Casimir bounds for Mn₅Ni₃ as an 8-site fragment of the face-centred cubic lattice

Sites 1, 2, 4, 5, 6 are Mn²⁺ (s = 5/2); sites 3, 7, 8 are Ni²⁺ (s = 1). H = Σ J Sᵢ·Sⱼ over 14 bonds (model values, cm⁻¹):
J = 20 on 3–7, 7–8
J = 6 on 1–2, 1–4, 2–5, 4–5, 4–6, 5–6
J = 2 on 1–3, 2–3, 3–4, 3–5, 4–7, 5–7
Bound E₀, the lowest of its 209,952 energies, by splitting H into solvable pieces.

Bounds are rounded outwards (lower ones down, upper ones up). Gaps, the slack and its shares come from the printed numbers.

If H is a sum of pieces, E₀ is at least the sum of their lowest eigenvalues. S(A) sums the spins on the sites A, so S(A)² = Σ s(s+1) + 2Σ Sᵢ·Sⱼ. Two such spins of sizes a and b, coupled to c (written a ⊗ b → c), have S(A)·S(B) = [c(c+1) − a(a+1) − b(b+1)]/2. Images are under (1 2)(4 5).

Minimizing each bond, E₀ ≥ −6×6×(5/2)×(5/2 + 1) − 6×2×1×(5/2 + 1) − 2×20×1×(1 + 1) = −437. That would need S₄·S(1,3,5,6,7) = −3×8.75 − 2×3.5 = −33.25, below its minimum −26.25.

A star is a site with some of its neighbours. A linear program shares the couplings among stars:
  2 S₄·S(1,3,5,6,7) ≥ −2×(5/2)×(19/2 + 1) = −52.5; likewise S₅·S(2,3,4,6,7)
  2 S₁·S(2,3,4) ≥ −2×(5/2)×(6 + 1) = −35; likewise S₂·S(1,3,5)
  S₄·S(1,5,6) ≥ −(5/2)×(15/2 + 1) = −21.25; likewise S₅·S(2,4,6)
  S₁·S(2,4) ≥ −(5/2)×(5 + 1) = −15; likewise S₂·S(1,5)
  3 S₆·S(4,5) ≥ −3×(5/2)×(5 + 1) = −45
  20 S₇·S(3,8) ≥ −20×1×(2 + 1) = −60
Pairs in several pieces get their full J: 2×2 + 2×1 = 6 on 1–2, 1–4, 4–5; 3 + 2 + 1 = 6 on 4–6 (and pairs equivalent by symmetry). So E₀ ≥ −2×52.5 − 2×35 − 2×21.25 − 2×15 − 45 − 60 = −352.5. No weights do better: ⟨Sᵢ·Sⱼ⟩ = −7.5 on 1–2, 1–4, 2–5, 4–6, 5–6; −2.5 on 1–3, 2–3, 3–4, 3–5, 4–7, 5–7; −2 on 3–7; −6.25 on 4–5; −1 on 7–8 obeys all such inequalities at this energy. But it makes S(4,5,6)² = 26.25 + 2×(−6.25 − 2×7.5) = −16.25, below its minimum 0.75.

Adding triangles and tetrahedra:
  2 S₇·S(3,4,5,8) ≥ −2×1×(7 + 1) = −16
  3 S₁·S(2,4) ≥ −3×(5/2)×(5 + 1) = −45; likewise S₂·S(1,5)
  S(1,3,4)² ≥ 0; likewise S(2,3,5)²
  3 S(4,5,6)² ≥ 3×(1/2)×(3/2) = 2.25
  18 S₇·S(3,8) ≥ −18×1×(2 + 1) = −54
  S₁·S₄ ≥ −(5/2)×(5/2 + 1) = −8.75; likewise S₂·S₅
Pairs in several pieces get their full J: 2×3 = 6 on 1–2; 3 + 2 + 1 = 6 on 1–4; 18 + 2 = 20 on 3–7, 7–8 (and pairs equivalent by symmetry). Subtract the squares' s(s+1) terms, 2×2 + 13×8.75 = 117.75. So E₀ ≥ −16 − 2×45 + 2.25 − 54 − 2×8.75 − 117.75 = −293. Bicliques such as S(1,5)·S(2,3,4) gain nothing.

S(A)², S(B)² and S(A)·S(B) commute, so mixed pieces are solvable too, bonded or not:
  2 S₇·S(3,4,5,8) + (7/20) S(3,4,5,8)² is least at 1 ⊗ 2 → 1: 2×(−3) + (7/20)×6 = −39/10
  (27/20) S₁·S(2,3,4) + (13/40) S(2,3,4)² is least at 5/2 ⊗ 5 → 5/2: (27/20)×(−15) + (13/40)×30 = −21/2 [2 images]
  (1/2) S(1,5)·S(4,6) + (1/2) S(4,6)² is least at 5 ⊗ 3 → 2: (1/2)×(−18) + (1/2)×12 = −3 [2 images]
  (37/20) S₄·S(1,5,6) + (17/40) S(1,5,6)² is least at 5/2 ⊗ 9/2 → 2: (37/20)×(−55/4) + (17/40)×(99/4) = −2387/160 [2 images]
  −(7/10) S₈·S(3,4,5) + (3/10) S(3,4,5)² is least at 1 ⊗ 1 → 2: −(7/10)×1 + (3/10)×2 = −1/10
  (33/20) S₁·S(2,4) + (1/10) S(2,4)² is least at 5/2 ⊗ 5 → 5/2: (33/20)×(−15) + (1/10)×30 = −87/4 [2 images]
  −(17/10) S₁·S(5,6) + (29/40) S(5,6)² is least at 5/2 ⊗ 2 → 9/2: −(17/10)×5 + (29/40)×6 = −83/20 [2 images]
  (7/20) S₆·S(1,4) + (13/40) S(1,4)² is least at 5/2 ⊗ 1 → 3/2: (7/20)×(−7/2) + (13/40)×2 = −23/40 [2 images]
  18 S₇·S(3,8) ≥ −18×1×(2 + 1) = −54
  (1/20) S₃·S₄ ≥ −(1/20)×1×(5/2 + 1) = −7/40; likewise S₃·S₅
Pairs in several pieces get their full J: 2×33/20 + 2×27/20 = 6 on 1–2; 27/20 + 13/20 = 2 on 1–3; 37/20 + 33/20 + 27/20 + 13/20 + 1/2 = 6 on 1–4; 17/20 + 13/20 + 1/5 − 17/10 = 0 on 1–5; 17/20 + 1/2 + 7/20 − 17/10 = 0 on 1–6; 7/10 + 13/20 + 3/5 + 1/20 = 2 on 3–4; 18 + 2 = 20 on 3–7, 7–8; 7/10 − 7/10 = 0 on 3–8, 4–8; 2×37/20 + 7/10 + 3/5 + 2×1/2 = 6 on 4–5; 37/20 + 29/20 + 1 + 17/20 + 1/2 + 7/20 = 6 on 4–6 (and pairs equivalent by symmetry). Subtract the squares' s(s+1) terms, (33/20)×2 + (47/4)×(35/4) = 8489/80. So E₀ ≥ −39/10 − 2×21/2 − 2×3 − 2×2387/160 − 1/10 − 2×87/4 − 2×83/20 − 2×23/40 − 54 − 2×7/40 − 8489/80 = −1097/4.

Any state's mean energy bounds E₀ from above. A collinear state with 2, 4, 7 down frustrates 1–3, 3–5, 4–7, 5–6 and gives −5×37.5 − 2×20 − 3×5 + 3×5 + 37.5 = −190. In a coupled state Sᵢ acts as gᵢS(A) (projection theorem), with g = 1 at first. Joining A to B adds the energy K times the product S(A)·S(B), where K = Σ J gᵢgⱼ over the bonds between them:
  Align S(2,4) to 5: g = 1/2.
  Align S(3,8) to 2: g = 1/2.
  S₁ with S(2,4), 5/2 ⊗ 5 → 5/2: product (8.75 − 8.75 − 30)/2 = −15, K = 2×6×(1/2) = 6, energy −90; g scales by (8.75 − 15)/8.75 = −5/7 and 12/7.
  S(3,8) with S₇, 2 ⊗ 1 → 1: product (2 − 6 − 2)/2 = −3, K = 2×20×(1/2) = 20, energy −60; g scales by (6 − 3)/2 = 3/2 and −1/2.
  S(1,2,4) with S₅, 5/2 ⊗ 5/2 → 1: product (2 − 8.75 − 8.75)/2 = −7.75, K = 2×6×(6/7) = 72/7, energy −558/7; g scales by 1/2 and 1/2.
  S(1,2,4,5) with S₆, 1 ⊗ 5/2 → 3/2: product (3.75 − 2 − 8.75)/2 = −3.5, K = 6×(3/7) + 6×(1/2) = 39/7, energy −19.5; g scales by (2 − 3.5)/3.75 = −2/5 and 7/5.
  S(1,2,4,5,6) with S(3,7,8), 3/2 ⊗ 1 → 5/2: product (8.75 − 3.75 − 2)/2 = 1.5, K = 2×(1/7)×(3/4) + 2×2×(−6/35)×(3/4) + 2×(−1/2)×(−6/35) + 2×(−1/5)×(3/4) + 2×(−1/2)×(−1/5) = −8/35, energy −12/35.
So E₀ ≤ −90 − 60 − 558/7 − 19.5 − 12/35 = −17469/70, with S = 5/2.

method | certified E₀ | relative gap to −257.36
14 bonds | ≥ −437.00 | 70%
+ 98 stars | ≥ −352.50 | 37%
+ 9 triangles and tetrahedra | ≥ −293.00 | 14%
+ 17 bicliques | ≥ −293.00 | 14%
17 pieces as above | ≥ −274.25 | 6.6%
best mixed pieces found (0.3 s) | ≥ −269.86 | 4.9%
SDP, ⟨O†O⟩ ≥ 0 for O linear in the spins (18 moments, <0.1 s) | ≥ −312.08 | 21%
SDP, O quadratic (244 moments, 0.1 s) | ≥ −259.42 | 0.80%
collinear | ≤ −190.00 | 26%
coupled | ≤ −249.55 | 3.0%
matrix-product state (52 multiplets kept, S = 1/2, 0.8 s) | ≤ −257.36 | 0

Uncertified ⟨Sᵢ·Sⱼ⟩, averaged over images, in the matrix-product state (coupled state in brackets): −7.00 (−7.50) on 1–2, −0.48 (−0.02) on 1–3, −7.25 (−7.07) on 1–4, 0.78 (−0.21) on 3–4, −1.51 (−1.50) on 3–7, −5.09 (−6.64) on 4–5, −3.07 (−1.63) on 4–6, −0.59 (0.14) on 4–7, −1.48 (−1.50) on 7–8. The last split's slack, −257.36 + 274.25 = 16.89, divides among its pieces by how far their means in that state (from unrounded correlations) exceed their minima:
piece | mean | minimum | share with images
−1.7 S₁·S(5,6) + 0.725 S(5,6)² | −2.57 | −4.15 | 19%
0.5 S(1,5)·S(4,6) + 0.5 S(4,6)² | −1.44 | −3 | 18%
2 S₇·S(3,4,5,8) + 0.35 S(3,4,5,8)² | −1.5 | −3.9 | 14%
1.65 S₁·S(2,4) + 0.1 S(2,4)² | −20.72 | −21.75 | 12%
−0.7 S₈·S(3,4,5) + 0.3 S(3,4,5)² | 1.9 | −0.1 | 12%
0.35 S₆·S(1,4) + 0.325 S(1,4)² | 0.31 | −0.575 | 10%
1.35 S₁·S(2,3,4) + 0.325 S(2,3,4)² | −9.97 | −10.5 | 6%
1.85 S₄·S(1,5,6) + 0.425 S(1,5,6)² | −14.55 | −2387/160 | 4%
0.05 S₃·S₄ | 0.04 | −0.175 | 3%
18 S₇·S(3,8) | −53.90 | −54 | 1%
Rounding makes the shares total 99%.